Choosing moments to bound the energy of a complete bipartite graph of 2 and 4 sites in the attractive Hubbard model

The six sites have one orbital each, and the eight bonds are 2–3, 1–3, 1–4, 1–5, 1–6, 2–4, 2–5 and 2–6. The Hamiltonian is H = −t Σ hᵢⱼ + U Σ nᵢ↑nᵢ↓, where hᵢⱼ = Σσ (c†ᵢσ cⱼσ + h.c.) hops along a bond. Here t = 1 and U = −6, so energies are in units of t.

E₀ is the lowest energy of this finite lattice model with six electrons. Which of 11 families of constraints raise a lower bound on it most cheaply?

Bounds are rounded outwards (lower ones down, upper ones up, after a tiny safety margin that can shift even round values), and in the table of candidates, shares between 1.5% and 2% are rounded down. Unless stated otherwise, gaps and percentages come from the printed numbers.

The one-electron levels are ±2.828 and 0 (four times), so six free electrons leave an open shell, with four in the four orbitals at 0, at a total of −5.66. With the interaction, the best determinant found gives E₀ ≤ −19.90173, and a Lanczos vector of spin 0 over 400 determinants gives E₀ ≤ −20.62620. Their difference, 0.72447, serves as the correlation energy.

A ground state makes the matrix ⟨A†B⟩ positive semidefinite for A, B in any list of operators, and has ⟨A†(Σnᵢ − 6)⟩ = 0, so the least ⟨H⟩ under these conditions is a lower bound. The first list has 1, cᵢσ, nᵢ, nᵢ↑nᵢ↓, cᵢ↑cᵢ↓, the spins Sᵢ and their adjoints. Averaging over spin rotations, particle–hole conjugation and the 48 permutations of the sites that preserve H leaves 15 unknown moments, and the bound is −23.65686, which up to rounding is the free value plus U for three pairs. No state has the optimal moments found. They make site 1 empty, single and double with probabilities p₀ = 0.500, p₁ = 0.000 and p₂ = 0.500, for which Cauchy–Schwarz limits √(⟨h₁₃⟩² + ⟨h₁₄⟩² + ⟨h₁₅⟩² + ⟨h₁₆⟩²) to √(8p₁)(√p₀ + √p₂) = 0.00, yet they have √(0.707² + 0.707² + 0.707² + 0.707²) = 1.41.

At site 1 the equations of motion are
  [c₁↑, H] = −c₃↑ − c₄↑ − c₅↑ − c₆↑ − 6n₁↓c₁↑,
  [n₁↓c₁↑, H] = −6n₁↓c₁↑ − (n₁↓c₃↑ − S⁻₁c₃↓ + c†₃↓c₁↑c₁↓) − (n₁↓c₄↑ − S⁻₁c₄↓ + c†₄↓c₁↑c₁↓) − (n₁↓c₅↑ − S⁻₁c₅↓ + c†₅↓c₁↑c₁↓) − (n₁↓c₆↑ − S⁻₁c₆↓ + c†₆↓c₁↑c₁↓).
They suggest some of these 11 candidates, each taken together with adjoints, spin-rotated images and i ↔ j:
- Hubbard operators: nᵢ↓cᵢ↑ on the 6 sites
- spin-flip hops: c†ᵢ↑cⱼ↓ on the 8 bonds
- singlet pairs: cᵢ↑cⱼ↓ − cᵢ↓cⱼ↑ on the 8 bonds
- spin-dressed electrons: Sᶻᵢcⱼ↑ + S⁻ᵢcⱼ↓ on the 8 bonds
- pair-dressed holes: c†ⱼ↓cᵢ↑cᵢ↓ on the 8 bonds
- spin-3/2 operators: S⁺ᵢcⱼ↓ on the 8 bonds
- distant charge dressings: nᵢcₖ↑ on the 7 pairs i, k two bonds apart
- distant pairs: cᵢσ cₖσ′ on the 7 pairs i, k two bonds apart
- three-site operators: the spin-½ parts of c†cc, one factor per site, on the 16 connected triples
- four-site density matrices: ρ ⪰ 0 on the 14 connected sets of four
- stationarity conditions: ⟨[H, A†B]⟩ = 0, true of any eigenstate, for A and B of the form cᵢ↑ or nᵢ↓cᵢ↑

Each round tries every candidate left. The table gives the share of the remaining gap that it closes, and in brackets the moments that it adds. Of those that close at least 2% and a third of the round's largest share, the best per added moment is kept. A row ends when its family is kept. We stop after six rounds. Figures for sets whose bounds aren't printed use unrounded values.

candidate | round 1 | round 2 | round 3 | round 4 | round 5 | round 6
Hubbard operators | 74% (3)
spin-flip hops | 41% (6) | 0% (6) | 59% (0) | 42% (0) | 30% (0) | 35% (0)
singlet pairs | 0% (3) | 0% (3) | 0% (0) | 0% (0) | 0% (0) | 0% (0)
spin-dressed electrons | 32% (6) | 6% (7) | 48% (0) | 51% (0)
pair-dressed holes | 0% (5) | 20% (7) | 63% (0)
spin-3/2 operators | 0% (6) | 0% (5) | 37% (0) | 34% (0) | 27% (0) | 17% (0)
distant charge dressings | 0% (4) | 28% (4) | 5% (0) | 21% (0) | 37% (0)
distant pairs | 0% (9) | 0% (7) | 0% (1) | 0% (1) | 0% (1) | 0% (1)
three-site operators | 0% (27) | 17% (32) | 69% (4) | 83% (4) | 98% (4) | 99.8% (5)
four-site density matrices | 87% (230) | 90% (227)
stationarity conditions | 0% (2) | 0% (2) | 31% (0) | 4% (0) | 1.7% (0) | 2% (0)

round | added | moments | largest block | seconds for the kept set | E₀ ≥ | gap/correlation energy
1 | Hubbard operators | 18 | 4 | 0.03 | −21.40313 | 107%
2 | four-site density matrices | 245 | 20 | 0.3 | −20.70324 | 11%
3 | pair-dressed holes | 245 | 20 | 0.4 | −20.65483 | 4.0%
4 | spin-dressed electrons | 245 | 20 | 0.5 | −20.64030 | 1.9%
5 | distant charge dressings | 245 | 20 | 0.4 | −20.63511 | 1.2%
6 | spin-flip hops | 245 | 20 | 0.4 | −20.63201 | 0.80%

The distant charge dressings work together with the Hubbard operators: they raise the bound by under 0.001 in round 1, but by 0.219 in round 2. Once the Hubbard operators are in, the gain from spin-flip hops falls from 1.231 to under 0.001. Leaving one family out of the final set multiplies its gap by 7.4 (Hubbard operators), 56 (four-site density matrices), 3.7 (pair-dressed holes), 2.4 (spin-dressed electrons), 1.69 (distant charge dressings) and 1.53 (spin-flip hops).

Here are some uncertified moments of the optima found, beside the symmetry-averaged trial state's. Spin correlations are left out where the energy needn't fix them yet.

moment | round 1 | round 2 | round 6 | trial state
⟨n₁↑n₁↓⟩ | 0.434 | 0.434 | 0.433 | 0.433
⟨n₃↑n₃↓⟩ | 0.467 | 0.461 | 0.463 | 0.463
⟨h₁₃⟩ | 0.625 | 0.554 | 0.542 | 0.540
⟨S₁·S₃⟩ | – | −0.026 | −0.024 | −0.023

The mean occupations per one-electron orbital, each rounded on its own, are:

level | round 1 | round 2 | round 6 | trial state
−2.828 | 1.883 | 1.783 | 1.766 | 1.764
0.000 | 1.000 | 1.000 | 1.000 | 1.000
2.828 | 0.117 | 0.217 | 0.234 | 0.236

With the multipliers checked in interval arithmetic, the families kept give −20.63201 ≤ E₀ ≤ −20.62620. For other values of U, here is the bracket with the first list and Hubbard operators, and the share of it that one more family closes.

U | −8 | −2 | 1 | 2 | 4 | 8 | 16
E₀ ≤ | −26.147 | −10.278 | −4.908 | −4.278 | −3.305 | −2.147 | −1.196
E₀ ≥ | −26.929 | −10.745 | −5.179 | −4.745 | −4.001 | −2.929 | −1.798
spin-flip hops | 0% | 0% | 0% | 0% | 0% | 0% | 0%
singlet pairs | 0% | 0% | 0% | 0% | 0% | 0% | 0%
spin-dressed electrons | 7% | 3% | 87% | 84% | 74% | 68% | 66%
pair-dressed holes | 23% | 10% | 1% | 1% | 2% | 3% | 2%
spin-3/2 operators | 0% | 0% | 0% | 0% | 0% | 0% | 0%
distant charge dressings | 23% | 41% | 33% | 28% | 22% | 14% | 6%
distant pairs | 0% | 0% | 0% | 0% | 0% | 0% | 0%
three-site operators | 15% | 16% | 6% | 10% | 14% | 12% | 7%
four-site density matrices | 91% | 85% | 85% | 86% | 87% | 87% | 88%
stationarity conditions | 0% | 0% | 0% | 0% | 0% | 0% | 0%